A donor in a flat parabolic dot and a perpendicular magnetic field

The confinement has ω_x = 0.1 and ω_y = 0.25, and B = 1 lies along z. In effective atomic units and without spin, H = ½(p + A)² + 0.005x² + 0.03125y² − 1/r, with A = (−(5/7)y, (2/7)x). Enclose E, the lowest level with odd parity under (x, y) → (−x, −y), in the 2D continuum.

Bounds, including intermediate ones, are rounded outwards (lower ones down, upper ones up), and each ε up to which W ≥ 0 is proved is rounded down. Gaps and percentages come from the printed numbers.

Expanded, H = H₀ − 1/r with H₀ = ½p² + (449/9800)x² + (449/1568)y² + (2/7)x p_y − (5/7)y p_x. Its normal modes have Ω⁴ − 1.0725Ω² + 0.000625 = 0, or Ω = 0.024147 and 1.0353, with one quantum of 0.024147 for the odd parity. So its spectrum in the sector starts at E₀ ≈ 0.5539.

By the diamagnetic inequality, 0.4975(p + A)² − 1/r ≥ −2/0.995. The rest of H is at least 0.0193, so E ≥ −1.9908. Giving 0.05p² to the attraction puts its level n = 3/2 at −(2/9)/0.1. Then H₀ − 0.05p² has Ω⁴ − 1.006Ω² + 4.376e-6 = 0, or Ω = 0.002086 and 1.003, with one quantum of 0.002086 for the odd parity, so it's at least 0.5046. Together, E ≥ −1.7177. From above, the trial function r e^(−λr) with n, m = 3/2, −1 has ⟨H⟩ ≈ 0.5λ² − (2/3)λ − 0.5 + 0.83042/λ², and λ = 1.3 gives E ≤ −0.0302.

To prove E ≥ ε, show that H − ε has no negative eigenvalue. For a share t of the kinetic energy, write H − ε = [t(p² + λ²)/2 − 1/r] + W. The bracket is diagonal in the Sturmians, which are Coulomb functions with the common exponent λ and ⟨1/r⟩ = 1. Its entries are tλn − 1, with n = radial nodes + |m| + ½, so only the first few are negative. If W ≥ 0, then W ≥ WP(PWP)⁻¹PW for any projector P (Aronszajn), and with P on a few Sturmians that leaves a finite matrix.

Now P takes all Sturmians with n ≤ N. The upper bound is Rayleigh–Ritz's in the same shells, with its own λ, and both are checked in interval arithmetic.
N | functions | λ | t | lower | upper | gap/binding | seconds, given λ
3/2 | 2 | 4.5 | 0.104 | −0.56 | −0.061 | 0.70 | 0.02
5/2 | 4 | 4 | 0.098 | −0.28 | −0.121 | 0.22 | 0.01
7/2 | 8 | 4 | 0.089 | −0.202 | −0.145 | 0.080 | 0.01
11/2 | 18 | 4 | 0.0841 | −0.1611 | −0.1561 | 0.0070 | 0.02
15/2 | 32 | 4 | 0.08388 | −0.15831 | −0.15742 | 0.0013 | 0.03
21/2 | 60 | 3 | 0.1 | −0.157552 | −0.1575242 | 3.9e-5 | 0.02
29/2 | 112 | 3 | 0.1 | −0.15752663 | −0.15752644 | 2.7e-7 | 0.03
With E₀ ≈ 0.553887295, the binding energy obeys 0.71141373 ≤ E₀ − E ≤ 0.71141393, and relative gaps use its lower end. The earlier lower bounds fall short of the best upper one by 258% (diamagnetic inequality) and 219% (shared kinetic energy). For a host like GaAs (mass 0.067, permittivity 12.5) the energy unit is 11.7 meV, so this level lies about 8.32 meV below E₀ at 6.75 T.

Keeping only the lowest angular momenta, at N = 21/2 and the same λ, with t searched afresh:
max abs(m) | its weight in ψ at N = 29/2 (uncertified) | lower | upper
1 | 0.9849 | −0.247 | −0.146
3 | 0.0148 | −0.1611 | −0.15713
5 | 2.5e-4 | −0.15778 | −0.157508
7 | 5.0e-6 | −0.157563 | −0.1575236

At N = 21/2 and λ = 3, a small t leaves more Sturmians with tλn < 1, and a large t makes W ≥ 0 fail sooner:
t | 1/(tλ) | W ≥ 0 is proved up to ε = | lower
0.01 | 33.3 | 0.5040 | none found
0.03 | 11.1 | 0.4044 | −0.1622
0.06 | 5.56 | 0.2546 | −0.157588
0.1 | 3.33 | 0.0546 | −0.157552

The best Ritz function's moments (uncertified), with the first trial's in brackets, are ⟨1/r⟩ ≈ 0.814 (0.867), ⟨x²⟩ ≈ 1.46 (1.48), ⟨y²⟩ ≈ 1.20 (1.48) and ⟨L_z⟩ ≈ −0.951 (−1.00).

Other levels, bounded the same way:
sector | level | lower | upper | level − E ≥ | ≤
even m | 1 | −1.94896 | −1.94895 | −1.79144 | −1.79142

The sector's lowest level of H + gy² is concave in g, and its slope is the mean ⟨y²⟩. So the chords between lower bounds at ±g and E ≤ −0.15752644 enclose that mean.
g | lower at g | lower at −g | mean ≥ | ≤
0.002 | −0.15514056 | −0.15993348 | 1.192 | 1.204
0.0001 | −0.15740683 | −0.15764647 | 1.1961 | 1.2003
0.00002 | −0.15750266 | −0.15755059 | 1.189 | 1.208